Ising model on the layered tetragonal lattice, with J₁, J₂, Y and h

The infinite layered tetragonal lattice consists of the integer points (x, y, z), with metric R² = 2x² + 2y² + 3z². Each site has a spin σ = ±1, and H = Σ J σᵢσⱼ + Σ Y σᵢσⱼσₖσₗ − Σ h σᵢ, counting each pair once, with couplings labelled by symmetry class. Y acts on every image of the square (0,0,0), (1,0,0), (0,1,0), (1,1,0) (1 per site).

class | R² | example | pairs per site
1 | 2 | (0,0,0) to (1,0,0) | 2
2 | 3 | (0,0,0) to (0,0,1) | 1

Bound the ground-state energy per site, E₀, for (J₁, J₂, Y, h) = (5, 3, 1, 23), (3, −2, 1, 13) and (3, 1, 1, 1).

With spatial averages M = ⟨σ⟩, C = ⟨σᵢσⱼ⟩ and U = ⟨σᵢσⱼσₖσₗ⟩, the energy per site is E = 2J₁C₁ + J₂C₂ + YU − hM. An inequality that holds in every state of a small cluster can be averaged over all the cluster's symmetry images. That makes it a linear constraint on these moments in any configuration, periodic or not. Below, a, b, c, … are the values on a cluster's sites, in order, and brackets give the classes of their pairs. Each step adds a constraint that the last optimum violates, and minimizes E again. The steps were picked from a wider search, with the final certificate known.

For (5, 3, 1, 23), E = −23M + 10C₁ + 3C₂ + U. Term by term, E ≥ −37 at the moments (M, C₁, C₂, U) = (1, −1, −1, −1).
On the pair a (0,0,0), b (1,0,0) [in class 1], L₁ = ⟨(1−a)(1−b)⟩ = 1 − 2M + C₁ ≥ 0. It was −2 at the last optimum; now linear programming gives E ≥ −17 at (1, 1, −1, −1).
On (0,0,0), (0,0,1) [in class 2], L₂ = ⟨(1−a)(1−b)⟩ = 1 − 2M + C₂ ≥ 0. It was −2; now E ≥ −14 at (0, −1, −1, −1).
On the square a (0,0,0), b (1,0,0), c (0,1,0), d (1,1,0), add these lines, whose means follow the arrows:
  ab + ac + bd + cd → 4C₁
  2abcd → 2U
Over 2⁴ states the least sum is −2, so L₃ = 1 + 2C₁ + U ≥ 0. It was −2; now E ≥ −25/2 at (1/2, 0, 0, −1).
The certificate is E + 25/2 = (17/2)L₁ + 3L₂ + (3/4)L₃ + (1/4)(1 + U), in which no term is negative. From above, a search of periodic cells suggests σ = −1 only at (0,0,0), with periods (1,1,1), (1,−1,1), (−1,1,1) (4-site cell). Per cell 4 of 8 and 2 of 4 pairs are antiparallel, which matches the optimum, so E₀ = −25/2.
Relative to the ordering energy (a uniformly random configuration’s energy minus this one’s), 25/2, the gap went 196%, 36%, 12%, 0, and dropping one constraint reopens it to 132% (L₁), 36% (L₂) or 12% (L₃). For general couplings the multipliers are (h − 2J₂)/2 on L₁, J₂ on L₂, (4J₁ + 2J₂ − h)/4 on L₃ and (4Y + h − 4J₁ − 2J₂)/4 on (1 + U). Varying h alone, the proof holds for 22 ≤ h ≤ 26. Below 22 the structure is beaten by σ = −1 only where x + y + z ≡ 0 mod 2 (2-site cell), with moments (0, −1, −1, 1).

For (3, −2, 1, 13), E = −13M + 6C₁ − 2C₂ + U. With L₁ to L₃, E ≥ −10 at (1, 1, 1, −1).
On the sites of L₃, add:
  −(ab + ac + bd + cd) → −4C₁
  2abcd → 2U
Over 2⁴ states the least sum is −2, so L₄ = 1 − 2C₁ + U ≥ 0. It was −2; now E ≥ −19/2 at (1/2, 0, 1, −1).
The certificate is E + 19/2 = (13/2)L₁ + (1/4)L₄ + 2(1 − C₂) + (3/4)(1 + U). Take σ = −1 only at (0,0,0), with periods (0,0,1), (2,0,0), (0,2,0) (4-site cell). Per cell 4 of 8 and 0 of 4 pairs are antiparallel, which matches the optimum, so E₀ = −19/2.
Relative to the ordering energy, 19/2, the gap went 5.3%, 0, and dropping one constraint reopens it to 111% (L₁) or 5.3% (L₄). The simpler choice of σ = +1 everywhere has moments (1, 1, 1, 1), so the certificate's nonzero term is 1 + U = 2, and it lies (3/4)·2 = 3/2 above the lower bound.

For (3, 1, 1, 1), E = −M + 6C₁ + C₂ + U. With L₁ to L₄, E ≥ −6 at (0, −1, −1, 1).
The certificate is E + 6 = (1/2)L₁ + L₃ + (7/2)(1 + C₁) + (1 + C₂). Take σ = −1 only where x + y + z ≡ 0 mod 2 (2-site cell). Per cell 4 of 4 and 2 of 2 pairs are antiparallel, which matches the optimum, so E₀ = −6.
Relative to the ordering energy, 6, dropping one constraint reopens the gap to 33% (L₃). Dropping just L₁ costs nothing. As M = −(1/2)L₁ + (1/2)(1 + C₁), any configuration within ε of E₀ has −ε ≤ M ≤ (1/7)ε.

The searches whose results were kept took 0.4 s.